Anisotropic four-photon Rabi model with a Stark term and a Kerr term: lowest level of a sector

A doublet (σz = ±1, σ₊ = σ₋† = |↑⟩⟨↓|) couples to an untruncated oscillator a. In units of a's quantum,
H = a†a + 1.5σz − 0.1σz a†a + 0.2a†²a² + 0.03(a⁴σ₊ + a†⁴σ₋) + 0.02(a†⁴σ₊ + a⁴σ₋).
Enclose the lowest energy E among the states that H connects to |1,↓⟩ (one quantum).

Bounds are rounded outwards (lower ones down, upper ones up). Gaps, misses and percentage errors come from the printed numbers.

a⁴σ₊ annihilates |1,↓⟩, and a†⁴σ₊ and a†⁴σ₋ alternately generate |1,↓⟩, |5,↑⟩, |9,↓⟩, |13,↑⟩, |17,↓⟩, …. In this chain d(n) = ⟨n|H|n⟩ and β(n) = ⟨n−1|H|n⟩², counting sites from 0.
|8j+1,↓⟩: d(2j) = (8j+1) − 1.5 + 0.1(8j+1) + 0.2(8j+1)(8j) = 12.8j² + 10.4j − 0.4, β(2j) = 0.0009(8j+1)(8j)(8j−1)(8j−2).
|8j+5,↑⟩: d(2j+1) = (8j+5) + 1.5 − 0.1(8j+5) + 0.2(8j+5)(8j+4) = 12.8j² + 21.6j + 10, β(2j+1) = 0.0004(8j+5)(8j+4)(8j+3)(8j+2).
Thus d = −0.4, 10, 22.8, 44.4, 71.6, 104.4, 146, 190, … and β = 0, 0.048, 2.7216, 6.864, 51.408, 57.456, 273.24, 228.0096, ….

For any weight q > 0, a link can lower the energy by at most qψ(n)² + (β/q)ψ(n−1)², by a completed square. So H ≥ diag R, with R(n) = d(n) − q(n) − β(n+1)/q(n+1) and q(0) = 0. The weights q(2j) = 0.16(8j+1)(8j) and q(2j+1) = 0.16(8j+5)(8j+4) give
R(2j) = 12.8j² + 10.4j − 0.4 − 0.16(8j+1)(8j) − 0.0025(8j+3)(8j+2) = 2.4j² + 9.02j − 0.415,
R(2j+1) = 12.8j² + 21.6j + 10 − 0.16(8j+5)(8j+4) − 0.005625(8j+7)(8j+6) = 2.2j² + 9.495j + 6.56375.
So R = −0.415, 6.56375, 11.005, 18.25875, 27.225, … and E ≥ R(0) = −0.415.

Now keep sites 0 to 3 exact. Beyond site 3, R(n) ≥ R(4) = 27.225 ≥ x = −0.4048, so there the pivots of H − x, eliminated inwards by p(n) = d(n) − x − β(n+1)/p(n+1), are at least q(n). From q(4) = 43.52, rounding down:
p(3): 44.8048 − 51.408/43.52 → 43.6235
p(2): 23.2048 − 6.864/43.6235 → 23.0474
p(1): 10.4048 − 2.7216/23.0474 → 10.2867
p(0): 0.0048 − 0.048/10.2867 → 0.0001
All are positive, so E ≥ −0.4048. The state ψ = (50, −1) has Σψ² = 2501 and Σdψ² = −1000 + 10 = −990, and the links subtract 2(50√0.048) ≥ 21.9, so ⟨H⟩ ≤ (−990 − 21.9)/2501 ≤ −0.4045.

The coupling lowers the level by S = d(0) − E ≈ 0.00467. Each row is a separate certificate, whose pivots keep more digits than the worked ones.
last site kept | lower (pivots) | upper (chain cut there) | gap/S | time
1 | −0.40473 | −0.40461 | 0.026 | 7 ms
2 | −0.40466655 | −0.40466591 | 1.4e-4 | 7 ms
3 | −0.4046662745 | −0.4046662648 | 2.1e-6 | 6 ms

The bound −0.415 misses by 221% of S, of which 31% is ⟨R⟩ − R(0) and 69% the dropped squares. Uncertified, ⟨a†a⟩ ≈ 1.00 and ⟨σz⟩ ≈ −0.999.

Second-order perturbation theory about site 0 gives −0.4 − 0.048/10.4 ≈ −0.4046154, which is too high by 1.1% of S. Fourth order adds (0.048/10.4²)(0.048/10.4 − 2.7216/23.2) ≈ −0.0000500, and the sum, −0.4046654, is too high by 0.019% of S. Without the odd links (rotating-wave approximation) the lowest level is the unpaired |1,↓⟩, at −0.4, which is too high by 100% of S.

With the couplings scaled by λ, new round weights, and the miss and S taken from each row's upper bound:
λ | bound from the least R | E | its miss/S
0.25 | −0.401200 | [−0.400289, −0.400288] | 317%
0.5 | −0.40375 | [−0.40116, −0.40115] | 226%
1.5 | −0.4338 | [−0.4107, −0.4106] | 219%
2 | −0.4600 | [−0.4194, −0.4193] | 211%
3 | −0.5728 | [−0.4464, −0.4463] | 273%